Using the spin of an open shell in a 2-RDM bound: 5 electrons in 6 orbitals of the radical cation of silanone with its Si–H4 bond stretched to 1.75 Å

H₂OSi⁺, the radical cation of silanone (SMILES O=[SiH2]), with its Si–H4 bond stretched from 1.50 to 1.75 Å. It lies in the xy plane. Bond lengths in Å: Si–H3 1.50. We keep 5 electrons in 6 atom-centred combinations of ROHF/6-31G orbitals of the doublet, and freeze the other 18. They are 1 = sp(Si→H3), 2 = s(H3), 3 = sp(Si→H4), 4 = s(H4), 5 = p(O), 6 = pz(Si).

H = Σ h_pq E_pq + ½ Σ (pq|rs)(E_pq E_rs − δ_qr E_ps), where E_pq = a_p†a_q + b_p†b_q, and a and b annihilate up and down electrons. Our bounds are for this finite model, defined by these rounded integrals, with h_pq = h_qp, (pq|rs) = (qp|rs) = (rs|pq) and all others zero. Repulsion integrals under 2 were replaced by their mean field. All energies are in millihartree.
h11 = −1963, h22 = −1834, h33 = −1975, h44 = −1732, h55 = −1857, h66 = −1758, h12 = −301, h13 = −156, h14 = −27, h15 = 89, h23 = −39, h24 = 4, h25 = −27, h34 = −209, h35 = −85, h45 = 21
(11|11) = 505, (11|22) = 392, (11|33) = 380, (11|44) = 251, (11|55) = 280, (11|66) = 371, (22|22) = 822, (22|33) = 273, (22|44) = 211, (22|55) = 191, (22|66) = 272, (33|33) = 504, (33|44) = 355, (33|55) = 275, (33|66) = 366, (44|44) = 765, (44|55) = 178, (44|66) = 248, (55|55) = 837, (55|66) = 329, (66|66) = 371
(12|12) = 10, (13|13) = 37, (14|14) = 2, (15|15) = 3, (16|16) = 49, (23|23) = 3, (26|26) = 2, (34|34) = 8, (35|35) = 2, (36|36) = 47, (46|46) = 2, (56|56) = 5
(11|12) = 19, (11|13) = 25, (11|14) = 2, (11|15) = 3, (11|23) = −5, (11|34) = −6, (11|35) = 3, (22|12) = 8, (22|13) = 29, (22|15) = 6, (22|23) = −22, (22|25) = −6, (22|34) = −3, (33|12) = −3, (33|13) = 27, (33|14) = −4, (33|15) = −3, (33|23) = 5, (33|34) = 11, (33|35) = −3, (44|12) = −2, (44|13) = 26, (44|14) = −13, (44|23) = 2, (44|24) = 3, (44|35) = −6, (44|45) = 7, (55|12) = −10, (55|13) = −25, (55|14) = 5, (55|15) = 14, (55|23) = 7, (55|25) = −17, (55|34) = −10, (55|35) = −11, (55|45) = 13, (66|13) = 19, (66|15) = 2, (66|25) = −2, (66|34) = −2
(12|13) = 4, (13|14) = −3, (13|15) = 2, (13|23) = −3, (13|34) = 2, (13|35) = −2, (15|35) = −2, (16|36) = 26

How cheaply can we narrow the window on the energy E of the lowest doublet, and how much comes from its spin alone? The variational 2-RDM (two-electron reduced density matrix) lower bound, or bootstrap, is a semidefinite program. Its unknowns are the one- and two-body moments (expectation values), and it minimizes ⟨H⟩ under conditions that the true state meets. The moments that it finds, the minimizer, need not be those of any state. They can be taken real, and averaged over spin rotations and the changes of orbitals' signs that leave H unchanged. For an open shell, averaging over rotations makes the program smaller but the bound weaker. We start with the sum rules ⟨N⟩ = 5, ⟨E_pq N⟩ = 5⟨E_pq⟩ and ⟨S²⟩ = ¾, and with ⟨O†O⟩ ≥ 0 for every O that removes two electrons (the P condition), adds two (Q) or moves one (G). Our plan from the start is to take the state with Sz = S in place of the average over rotations. In the first step we compare that with some cheap conditions, and then we set a target for the gap. At each later step we try further conditions, going on to larger ones, up to a limit, if none gains much. We shortlist them by their results, and from that list keep the cheapest that meets the target, or else the cheapest that gains at least nine tenths as much as the best.

For orbital 1, say, α1 = a1†a1, β1 = b1†b1, α1′ = 1 − α1, n1 = E11, S1 is its spin, and s1 and d1 project on single and double occupation. A configuration lists the number of electrons in each orbital. The upper bound comes from a trial state, here the lowest doublet eigenvector, at −7440.017. Its main configurations, with their weights rounded down, are 111110 35.6%, 201110 13.4%, 112010 12.7%, 021110 9.4%, 110210 6.8%, 202010 4.2%. Numbers are computed in floating point unless they are called proved. Proved bounds are rounded outwards. Unproved energies and gains can be off by 1 in their last digit, as we round them so that they add up. Working uses the printed numbers, an expectation value given without working uses the unrounded moments, and a 0 may be a small number rounded.

Step 1. P, Q and G give −7447.739, which leaves a gap of 7.722. We show a few of the moments, rounded, in units of 10⁻⁴. We mostly pick ones that differ a lot from the trial state's, or that a test below depends on.
moment | meaning | trial state | minimizer
d6 | pz(Si) doubly occupied | 19 | 59
S1·S5 | spin correlation of sp(Si→H3) and p(O) | −414 | −555
S2·S4 | spin correlation of s(H3) and s(H4) | 40 | 123
S3·S6 | spin correlation of sp(Si→H4) and pz(Si) | 0 | 12
S5·S6 | spin correlation of p(O) and pz(Si) | 0 | 13
E53 | an electron from sp(Si→H4) to p(O) | 2316 | 2602
E41E34 | electrons from sp(Si→H3) to s(H4) and from s(H4) to sp(Si→H4) | −815 | −577
Against the trial state, the minimizer changes the terms of H that move no electrons by −5.56. Among the others, it saves most on moving an electron from sp(Si→H4) to p(O) (−5.68), then an electron from sp(Si→H3) to p(O) (−5.66).

In this step we search separately for inequalities that involve the total spin, and reserve up to two numbered tests for them, even if other kinds of test promise more. To find the other numbered tests, we scan thousands of simple inequalities and equations at the minimizer, and pick a few that it breaks, favouring short ones with a large estimated gain.

(1) While pz(Si) holds one electron, the other orbitals have spin 0 or 1, to make ½ in all. Then S6·S = ½(S² + S6² − (S − S6)²) is ¾ or −¼. So S6·S ≤ ¾ s6.
⟨S6·S⟩ = ⟨¾ s6 + S1·S6 + S2·S6 + S3·S6 + S4·S6 + S5·S6⟩ = ¾(9) + 9 + 2 + 12 + 8 + 13 ≈ 51
⟨¾ s6 − S6·S⟩ = ¾(9) − 51 ≈ −44, which is impossible. The trial state gives 0.

Erdahl's T1 condition is ⟨O†O + OO†⟩ ≥ 0 for any sum O of products of three annihilators. The three-body terms cancel.
(2) This tests the amplitude for moving an electron from sp(Si→H3) to sp(Si→H4) with the T1 operators u = a1a2a4 and v = a2a3a4, writing (u,v) for ⟨u†v + vu†⟩.
(u,u) = ⟨α1α2α4 + α1′α2′α4′⟩ = ⟨1 − α1 − α2 − α4 + α1α2 + α1α4 + α2α4⟩ = 10000 − 5260 − 4640 − 4468 + 125 + 2364 + 2054 = 175
(v,v) = ⟨α2α3α4 + α2′α3′α4′⟩ = ⟨1 − α2 − α3 − α4 + α2α3 + α2α4 + α3α4⟩ = 10000 − 4640 − 5441 − 4468 + 2513 + 2054 + 192 = 210
(u,v) = ⟨a3†a1 − a3†a1α2 − a3†a1α4⟩ = 630 − 141 − 284 = 205
For O = u − v, (O,O) = 175 + 210 − 2(205) = −25, which is impossible. The trial state gives 20.9. Mixing in 25/45.9 ≈ 54% of the trial state would repair it, so alone it can close at most that much of the gap.

(3) The spin of sp(Si→H4) can couple to pz(Si) only while that holds one electron, and S3·S6 is −¾ in a singlet and ¼ in a triplet. So S3·S6 ≤ ¼ s6.
⟨¼ s6 − S3·S6⟩ = ¼(9) − 12 = −9.75, which is impossible. The trial state gives 0.

Braces limit O to some orbitals. Three sets in braces give the orbitals for each of O's three factors. Doublet or quartet limits O to that spin. We can ask that a few orbitals have a positive reduced density matrix, with only the electron numbers and spins that the other orbitals can complete. Its higher moments are new unknowns, shared with any other condition on those orbitals.
A condition's cost is its number of Lagrange multipliers: one for an equation or inequality, and r(r + 1)/2 for each spin block with r rows, which makes 2034 for P, Q and G. Its least eigenvalue is that of its matrix at the current minimizer, in the moments' units, with a row for each distinct product of operators. Its gain is the rise in the bound when we add it and solve again. A density matrix has a row for each allowed state. Higher moments are chosen to make the least eigenvalue as large as possible, even where kept conditions share them.
Instead of averaging over rotations, we can take the member |ψ⟩ of the multiplet with Sz = S. Its up and down moments are then separate unknowns, the sum rules say that N↑ − 3, N↓ − 2 and S₊ = Σ a_p†b_p annihilate it, and each block has one change in Sz instead of one spin.
To search for good orbitals for a type of condition, we estimate the gains of many choices, solve with up to three of the most promising, and list the best. Other candidates may just take the orbitals of a numbered test. In all we solve with 14 conditions, and list 11.
condition | cost | least eigenvalue | gain
(1) alone | 1 | – | 0.151
(3) alone | 1 | – | 0.100
(2) alone | 1 | – | 0.079
(1) for every choice of orbitals | 6 | – | 0.151
(3) for every choice of orbitals | 30 | – | 0.193
quartet T1 | 210 | −26 | 0.970
T1 on {1,2,3,4} | 220 | −61 | 0.729
T1 on {1,4}{2,4,5}{1,2,3,4} | 423 | −93 | 1.870
doublet T1 on {1,2,3,4,5} | 820 | −131 | 3.651
density matrix of {1,2,3,4} | 846 | −2.4 | 4.006
P, Q and G for Sz = S | 5772 | – | 4.627
Taking Sz = S gains most in this table, but we put a low cap on the others' cost. Adding all of T1 instead would gain 5.278 at a cost of 2695. As planned, we take Sz = S from now on, and the gap falls to 3.095. We set a target of 0.4.

Step 2.
moment | meaning | trial state | minimizer
d6 | pz(Si) doubly occupied | 19 | 48
α4 − β4 | spin density of s(H4) | 1336 | 1456
α5 − β5 | spin density of p(O) | 9048 | 8908
S2·S4 | spin correlation of s(H3) and s(H4) | 40 | 108
E53 | an electron from sp(Si→H4) to p(O) | 2316 | 2407

T2 is like T1, but for products of a creator followed by two annihilators.
(4) This tests the amplitude for moving an electron from sp(Si→H3) to sp(Si→H4) with the T2 operators u = b6†b1a6 and v = b6†b3a6.
(u,u) = ⟨β1α6β6′ + β1′α6′β6⟩ = ⟨β6 + β1α6 − β1β6 − α6β6⟩ = 49 + 12 − 9 − 48 = 4
(v,v) = ⟨β3α6β6′ + β3′α6′β6⟩ = ⟨β6 + β3α6 − β3β6 − α6β6⟩ = 49 + 10 − 6 − 48 = 5
(u,v) = ⟨b3†b1α6 − b3†b1β6⟩ = −6 − 6 = −12
For O = u + v, (O,O) = 4 + 5 + 2(−12) = −15, which is impossible. The trial state gives 0.

(5) In a doublet, the spins of sp(Si→H4) and p(O) are correlated equally along every axis, since 3 S3z S5z − S3·S5 has spin 2, which can't couple ½ to ½.
⟨3 S3z S5z − S3·S5⟩ = ⟨½ α3α5 − ½ β3α5 − ½ α3β5 + a3†b5†b3a5 + ½ β3β5⟩ = ½(4733) − ½(5623) − ½(311) + 498 + ½(165) = −20, which is impossible.

T2′ extends T2 by letting each of its two squares add its own single annihilators, on any of the same orbitals, to O. Spin-resolved P, Q and G count only the part of O|ψ⟩ whose spin equals its Sz = M ≥ 0. With O′ = [S₊, O] and O″ = [S₊, O′], its squared norm is ⟨O†O⟩ − ⟨O′†O′⟩/(2M + 2) + ⟨O″†O″⟩/(2(2M + 2)(2M + 3)). The quadrupole sum rules say that all two-body operators of spin 2 have zero expectation in a doublet. A triangle inequality says that the probabilities of an occupation pattern on three spin orbitals and of its opposite have a nonnegative sum.
We solve with 13 conditions, and list 11.
condition | cost | least eigenvalue | gain
T2 on {6}†{6}{1,3} | 48 | −9.2 | 0.043
quadrupole sum rules | 120 | – | 0.369
density matrix of {1,3,6} | 218 | – | 0.216
density matrix of {1,2,3} | 218 | – | 0.360
T2 on {1,2,3,4}†{2}{2,6} | 292 | −3.8 | 0.003
T1 on {1,2,3,4} | 620 | −41 | 0.570
spin-resolved Q | 786 | −8.4 | 0.043
spin-resolved P | 786 | −22 | 0.230
T2′ on {1,2,3,4}†{2,4}{2,4} | 832 | −11 | 0.112
all triangle inequalities | 880 | −1.9 | 0.003
spin-resolved G | 3294 | −36 | 0.612
We keep T1 on {1,2,3,4}, and the gap falls to 2.525.

Step 3.
moment | meaning | trial state | minimizer
n6 | electrons in pz(Si) | 38 | 105
α4 − β4 | spin density of s(H4) | 1336 | 1434
α5 − β5 | spin density of p(O) | 9048 | 8940
S2·S4 | spin correlation of s(H3) and s(H4) | 40 | 84
E51 | an electron from sp(Si→H3) to p(O) | −1931 | −2002

(6) In a doublet, the spins of s(H4) and p(O) are correlated equally along every axis, since S4·S5 − 3 S4z S5z has spin 2, which can't couple ½ to ½.
⟨S4·S5 − 3 S4z S5z⟩ = ⟨−½ α4α5 + ½ β4α5 + ½ α4β5 − a4†b5†b4a5 − ½ β4β5⟩ = −½(4847) + ½(3649) + ½(421) − (−405) − ½(65) = −16, which is impossible.

We solve with 16 conditions, and list 10.
condition | cost | least eigenvalue | gain
quadrupole sum rules | 120 | – | 0.335
density matrix of {1,3,6} | 218 | – | 0.113
T1 on {1,3,4,6} | 620 | −14 | 0.158
spin-resolved Q | 786 | −11 | 0.027
spin-resolved P | 786 | −25 | 0.283
T2′ on {1,2,5}†{4}{1,3} | 854 | −13 | 0.038
T2 on {1,2,3,4,5}†{4}{1,3} | 1040 | −14 | 0.070
T2 on {1,2,3,4}†{1,2,3}{1,2,3} | 2508 | −13 | 0.125
T1 on {1,2,3,4,6} | 2660 | −27 | 0.878
spin-resolved G | 3294 | −29 | 0.487
We keep T1 on {1,2,3,4,6}, and the gap falls to 1.647.

Step 4.
moment | meaning | trial state | minimizer
α4 − β4 | spin density of s(H4) | 1336 | 1434
α5 − β5 | spin density of p(O) | 9048 | 8958
S2·S3 | spin correlation of s(H3) and sp(Si→H4) | −106 | −150
S2·S4 | spin correlation of s(H3) and s(H4) | 40 | 82
E53 | an electron from sp(Si→H4) to p(O) | 2316 | 2391
Against the trial state, the minimizer changes the terms of H that move no electrons by −1.19. Among the others, it saves most on moving an electron from sp(Si→H4) to p(O) (−1.48), then an electron from sp(Si→H3) to p(O) (−1.41).

(7) In a doublet, the spins of s(H3) and p(O) are correlated equally along every axis, since S2·S5 − 3 S2z S5z has spin 2, which can't couple ½ to ½.
⟨S2·S5 − 3 S2z S5z⟩ = ⟨−½ α2α5 + ½ β2α5 + ½ α2β5 − a2†b5†b2a5 − ½ β2β5⟩ = −½(4777) + ½(4088) + ½(335) − (−231) − ½(160) = −26, which is impossible.

We solve with 10 conditions, and list 7.
condition | cost | least eigenvalue | gain
quadrupole sum rules | 120 | – | 0.300
density matrix of {1,3,5} | 218 | – | 0.075
spin-resolved Q | 786 | −12 | 0.057
spin-resolved P | 786 | −24 | 0.251
T2 on {1,3}†{1,3,4,5}{1,3,4,5} | 2136 | −6.6 | 0.036
T1 on {1,2,3,4,5} | 2660 | −23 | 0.501
spin-resolved G | 3294 | −30 | 0.391
The last addition has raised the gain of spin-resolved Q from 0.027 to 0.057. We keep T1 on {1,2,3,4,5}, and the gap falls to 1.146.

Step 5.
moment | meaning | trial state | minimizer
n6 | electrons in pz(Si) | 38 | 79
α4 − β4 | spin density of s(H4) | 1336 | 1376
α5 − β5 | spin density of p(O) | 9048 | 9009
S2·S4 | spin correlation of s(H3) and s(H4) | 40 | 64
E53 | an electron from sp(Si→H4) to p(O) | 2316 | 2350

(8) In a doublet, the spins of sp(Si→H4) and pz(Si) are correlated equally along every axis, since S3·S6 − 3 S3z S6z has spin 2, which can't couple ½ to ½.
⟨S3·S6 − 3 S3z S6z⟩ = ⟨−½ α3α6 + ½ β3α6 + ½ α3β6 − a3†b6†b3a6 − ½ β3β6⟩ = −½(17) + ½(9) + ½(6) − 0 − ½(5) = −3.5, which is impossible.

We solve with 15 conditions, and list 12.
condition | cost | least eigenvalue | gain
quadrupole sum rules | 120 | – | 0.141
density matrix of {1,2,4} | 218 | – | 0.034
spin-resolved P | 786 | −8.9 | 0.132
spin-resolved Q | 786 | −0.26 | 0.005
density matrices of {1,2,4}, {1,4,6}, {2,3,6} and {4,5,6} | 872 | – | 0.041
all triangle inequalities | 880 | 2.7 | 0.000
T2′ on {1,2,4}†{1,2,3}{1,2,3} | 2070 | −1.5 | 0.012
T1 on {1,3,4,5,6} | 2660 | −7.9 | 0.123
spin-resolved G | 3294 | −16 | 0.206
T2′ on {1,2,3,4}†{2,4}{1,2,3,4} | 6272 | −13 | 0.206
all of T1 | 8610 | −9.2 | 0.404
T2 on {1,2,3,4}†{1,3,4}{1,2,3,4,5} | 15852 | −14 | 0.501
We keep T2 on {1,2,3,4}†{1,3,4}{1,2,3,4,5}, and the gap falls to 0.645.

Step 6.
moment | meaning | trial state | minimizer
d6 | pz(Si) doubly occupied | 19 | 26
n6 | electrons in pz(Si) | 38 | 58
α4 − β4 | spin density of s(H4) | 1336 | 1367
α5 − β5 | spin density of p(O) | 9048 | 9015
E51 | an electron from sp(Si→H3) to p(O) | −1931 | −1955

(9) This tests the amplitude for moving an electron from s(H3) to sp(Si→H4) with the T2 operators u = b6†a2a6, v = b6†a4a6, w = b6†a1a6 and x = b6†a3a6.
(u,u) = ⟨α2α6β6′ + α2′α6′β6⟩ = ⟨β6 + α2α6 − α2β6 − α6β6⟩ = 26 + 13 − 12 − 26 = 1
(v,v) = ⟨α4α6β6′ + α4′α6′β6⟩ = ⟨β6 + α4α6 − α4β6 − α6β6⟩ = 26 + 14 − 14 − 26 = 0
(w,w) = ⟨α1α6β6′ + α1′α6′β6⟩ = ⟨β6 + α1α6 − α1β6 − α6β6⟩ = 26 + 12 − 6 − 26 = 6
(x,x) = ⟨α3α6β6′ + α3′α6′β6⟩ = ⟨β6 + α3α6 − α3β6 − α6β6⟩ = 26 + 10 − 5 − 26 = 5
(u,v) = ⟨a4†a2α6 − a4†a2β6⟩ = −7 − (−6) = −1
(u,w) = ⟨a2†a1α6 − a2†a1β6⟩ = 3 − 4 = −1
(u,x) = ⟨a3†a2α6 − a3†a2β6⟩ = −1 − (−6) = 5
(v,w) = ⟨a4†a1α6 − a4†a1β6⟩ = −2 − (−6) = 4
(v,x) = ⟨a4†a3α6 − a4†a3β6⟩ = 4 − 3 = 1
(w,x) = ⟨a3†a1α6 − a3†a1β6⟩ = −4 − (−2) = −2
For O = 2u + 2v − w − x, (O,O) = 4(1) + 4(0) + 6 + 5 + 8(−1) − 4(−1) − 4(5) − 4(4) − 4(1) + 2(−2) = −33, which is impossible. The trial state gives 0.

We solve with 14 conditions, and list 12. From a long list like this one we also drop some at random, but never the best of all.
condition | cost | least eigenvalue | gain
(9) with any coefficients | 10 | −3.8 | 0.015
quadrupole sum rules | 120 | – | 0.073
T2 on {6}†{6}{1,2,3,4} | 176 | −4.7 | 0.024
density matrix of {1,4,6} | 218 | – | 0.011
spin-resolved Q | 786 | −0.20 | 0.003
spin-resolved P | 786 | −5.1 | 0.052
all triangle inequalities | 880 | −1.1 | 0.002
spin-resolved G | 3294 | −10 | 0.083
all of T1 | 8610 | −7.2 | 0.231
T2′ on {1,2,6}†{1,2,3,5,6}{1,2,3,5,6} | 14270 | −4.6 | 0.033
T2 on {1,2,4,5,6}†{2,3,5,6}{1,2,3,5,6} | 31620 | −5.3 | 0.097
T2 on {1,2,3,4,5} | 33350 | −6.9 | 0.430
We keep T2 on {1,2,3,4,5}, and the gap falls to 0.215.

That meets the target. All three spin-resolved conditions and the quadrupole sum rules, in place of our additions, would leave 2.022. Leaving out each addition in turn would lose 0.000, 0.024, 0.006, 0.000 and 0.430. So T2 on {1,2,3,4}†{1,3,4}{1,2,3,4,5}, the costliest that the target can spare, could now be dropped, which would save 15852 and leave a gap of 0.215. For comparison, P, Q and G for Sz = S would leave 0.742 with all of T1 at a cost of 8610, or 0.025 with all of T2′ at a cost of 109632.

For the conditions that we kept, the Lagrange multipliers write H as a constant plus terms with nonnegative expectation values (a sum-of-squares certificate, too long to print). Rounding them and the trial state, checking in exact arithmetic and rounding the result outwards proves −7440.233 ≤ E ≤ −7440.017.
Evaluating the certificate in the trial state shows where the remaining gap is, rounded so as to add up: 0.020 in P, 0.032 in Q, 0.030 in G, 0.029 in T1 on {1,2,3,4,6}, 0.005 in T1 on {1,2,3,4,5} and 0.099 in T2 on {1,2,3,4,5}. The other conditions have under 0.001 each.